Order of two Bloch levels at Γ in a face-centred cubic lattice with space group Fd3̄m

A particle in the infinite continuum has H = −∇² + V, with

V = −0.6 C₁ + 0.2 C₂
C₁ = sin(x + y) sin z + cos(x − y) cos z
C₂ = cos 4x + cos 4y + cos 4z

Lengths are in units of a/2π and energies of (2πħ/a)²/2m, for a cube of side a. Reciprocal vectors G = (h, j, l) have integer entries that are all even or all odd, and |G|² = h² + j² + l².

At Bloch vector k = (0, 0, 0), sector A is even under (x, y, z) → (−x, y + π/2, z + π/2) and (z, y, x), and odd under (x + π/2, −y, z + π/2). Sector B is even under (−y + π/2, −x + π/2, z) and (x, z, y), and odd under (−x, y + π/2, z + π/2). Bound their lowest levels, E_A and E_B, and Δ = E_B − E_A. “+ cyclic” adds the two images, under x → y → z → x, of all the terms before it in its sum.

Bounds and percentage ranges are rounded outwards (lower limits down, upper ones up). Percentages, and bounds on Δ for this V, come from the printed numbers.

Term by term V ≥ −(0.6×2 + 0.2×3) = −1.8, and subdividing the cell proves V ≥ v = −1.45.

Sector A has symmetrized waves of kinetic energy 3, 8, 11, …, of which eleven are needed.

function | kinetic energy t | mean square
f₁ = cos(x + y) sin z + sin(x − y) cos z | 3 | 1/2
f₂ = sin 2x cos 2y + cos 2y sin 2z | 8 | 1/2
f₃ = sin(3x + y) cos z − cos(3x − y) sin z + cos(x + y) sin 3z − sin(x − y) cos 3z | 11 | 1
f₄ = sin(x + 3y) cos z + cos(x − 3y) sin z | 11 | 1/2
f₅ = cos 2x sin 2y cos 2z | 12 | 1/8
f₆ = cos(3x + 3y) sin z − sin(3x − 3y) cos z + sin(x + 3y) cos 3z − cos(x − 3y) sin 3z | 19 | 1
f₇ = cos 4x cos 2y sin 2z + sin 2x cos 2y cos 4z | 24 | 1/4
f₈ = cos(5x + y) sin z + sin(5x − y) cos z + cos(x + y) sin 5z + sin(x − y) cos 5z | 27 | 1
f₉ = cos(x + 5y) sin z + sin(x − 5y) cos z | 27 | 1/2
f₁₀ = sin 6x cos 2y + cos 2y sin 6z | 40 | 1/2
f₁₁ = sin 2x cos 6y + cos 6y sin 2z | 40 | 1/2

C₁f₁ = (1/2) f₂ − (1/2) f₅
C₂f₁ = −(1/2) f₃ + (1/2) f₄ + (1/2) f₈ + (1/2) f₉
Vf₁ = −0.3 f₂ − 0.1 f₃ + 0.1 f₄ + 0.3 f₅ + 0.1 f₈ + 0.1 f₉
C₁f₂ = (1/2) f₁ + (1/4) f₃ + (1/2) f₄ − (1/4) f₆
C₂f₂ = f₇ + (1/2) f₁₀ + (1/2) f₁₁
Vf₂ = −0.3 f₁ − 0.15 f₃ − 0.3 f₄ + 0.15 f₆ + 0.2 f₇ + 0.1 f₁₀ + 0.1 f₁₁

So f₁ has energy θ = 3, and squared couplings (after normalization) w₂ = 0.3² = 0.09, w₃ = 0.1²×2 = 0.02, w₄ = 0.1² = 0.01, w₅ = 0.3²/4 = 0.0225, w₈ = 0.1²×2 = 0.02 and w₉ = 0.1² = 0.01. Orthogonal to f₁ and f₂, H ≥ t + v ≥ 11 − 1.45 = 9.55. So E = 2.9731 is a lower bound if the Schur complement of H − E on f₁ and f₂ is nonnegative. Each other function lowers that by at most the product of its couplings over t + v − E, which leaves 1/2 × [[a, b], [b, c]], with
a = 0.0269 − 0.03/6.5769 − 0.0225/7.5769 − 0.03/22.5769 ≥ 0.01804
c = 5.0269 − 0.135/6.5769 − 0.045/14.5769 − 0.02/19.5769 − 0.02/35.5769 ≥ 5.0017
b = −0.3
As a > 0 and ac ≥ b², E_A ≥ 2.9731. From above, f₁ + u f₂ has energy (3 − 0.6 u + 8 u²)/(1 + u²), and u = 0.06 gives E_A ≤ 2.9821.

Sector B starts at t = 3, 4, 11, …, of which seven are needed.

function | t | mean square
g₁ = sin(x + y) cos z + cos(x − y) sin z | 3 | 1/2
g₂ = sin 2x + sin 2y + sin 2z | 4 | 3/2
g₃ = sin(3x + y + z) − sin(3x + y − z) − sin(3x − y + z) − sin(3x − y − z) + cyclic | 11 | 6
g₄ = sin 2x sin 2y sin 2z | 12 | 1/8
g₅ = cos 4x sin 2y + cos 4x sin 2z + cyclic | 20 | 3/2
g₆ = sin(5x + y + z) + sin(5x + y − z) + sin(5x − y + z) − sin(5x − y − z) + cyclic | 27 | 6
g₇ = sin 6x + sin 6y + sin 6z | 36 | 3/2

C₁g₁ = (1/2) g₂ + (1/2) g₄
C₂g₁ = (1/4) g₃ + (1/4) g₆
Vg₁ = −0.3 g₂ + 0.05 g₃ − 0.3 g₄ + 0.05 g₆
C₁g₂ = (3/2) g₁ − (1/4) g₃
C₂g₂ = −(1/2) g₂ + g₅ + (1/2) g₇
Vg₂ = −0.9 g₁ − 0.1 g₂ + 0.15 g₃ + 0.2 g₅ + 0.1 g₇

Here θ = 3, and w₂ = 0.3²×3 = 0.27, w₃ = 0.05²×12 = 0.03, w₄ = 0.3²/4 = 0.0225 and w₆ = 0.05²×12 = 0.03. Keeping g₁ and g₂, with E = 2.746 below 11 − 1.45:
a = 0.254 − 0.03/6.804 − 0.0225/7.804 − 0.03/22.804 ≥ 0.2453
c = 3.462 − 0.27/6.804 − 0.12/15.804 − 0.03/31.804 ≥ 3.4137
|b| = |−0.9 − 0.09/6.804| ≤ 0.9133
As a > 0 and ac ≥ b², E_B ≥ 2.746. From above, g₁ + u g₂ has energy (3 − 1.8 u + 11.7 u²)/(1 + 3 u²), and u = 0.26 gives E_B ≤ 2.763.

So far −0.2361 ≤ Δ ≤ −0.2101, which already puts B lower. Now let P project on a sector's n functions of least kinetic energy, listed above or not. Ritz's upper bound ignores the rest. Schur's lower bound keeps the couplings to them, but lowers V to −1.45 among them. Aronszajn's lowers W = V + 1.45 ≥ 0 to WP(PWP)⁻¹PW, and also bounds the second level, which Temple's inequality needs.

sector | n | Ritz (upper) | Schur | Aronszajn | Temple | (upper − best lower)/splitting | time
A | 1 | 3.000 | 2.966 | 2.966 | 2.952 | 15% | 5 ms
A | 4 | 2.9783 | 2.9740 | 2.9741 | 2.9678 | 1.9% | 5 ms
A | 9 | 2.9759 | 2.9745 | 2.9745 | 2.9698 | 0.62% | 5 ms
A | 20 | 2.9746384 | 2.9746348 | 2.9746348 | 2.9746129 | 0.0016% | 6 ms
B | 1 | 3.00 | 2.20 | 2.33 | 2.10 | 297% | 5 ms
B | 3 | 2.7530 | 2.7485 | 2.7485 | 2.7118 | 2.0% | 5 ms
B | 7 | 2.7501 | 2.7488 | 2.7488 | 2.7304 | 0.58% | 6 ms
B | 17 | 2.74894201 | 2.74894197 | 2.74894197 | 2.74894083 | 1.8×10⁻⁵% | 5 ms

Hence −0.22569643 ≤ Δ ≤ −0.22569279, and B is lower. Among all the levels at this k (uncertified), E_A is shared by bands 6 to 8 and E_B is band 2.

First-order perturbation theory gives Δ = 0, missing the splitting. Second order gives 3 − 0.09/5 − 0.03/8 − 0.0225/9 − 0.03/24 ≈ 2.97450 for A, which is provably too low, by 0.059% to 0.062% of |Δ|. For B it gives 3 − 0.27/1 − 0.03/8 − 0.0225/9 − 0.03/24 ≈ 2.72250, which is provably too low, by about 12% of |Δ|.

By Hellmann–Feynman, ⟨C⟩ is a level's slope in that term's amplitude. Every term has mean 0 in f₁ and g₁. The means in the converged states are uncertified, and the last column is proved.

term | mean in state A | in state B | Δ without the term
C₁ | 0.07 | 0.68 | [−0.000001, 0.000001]
C₂ | −0.05 | −0.16 | [−0.205, −0.204]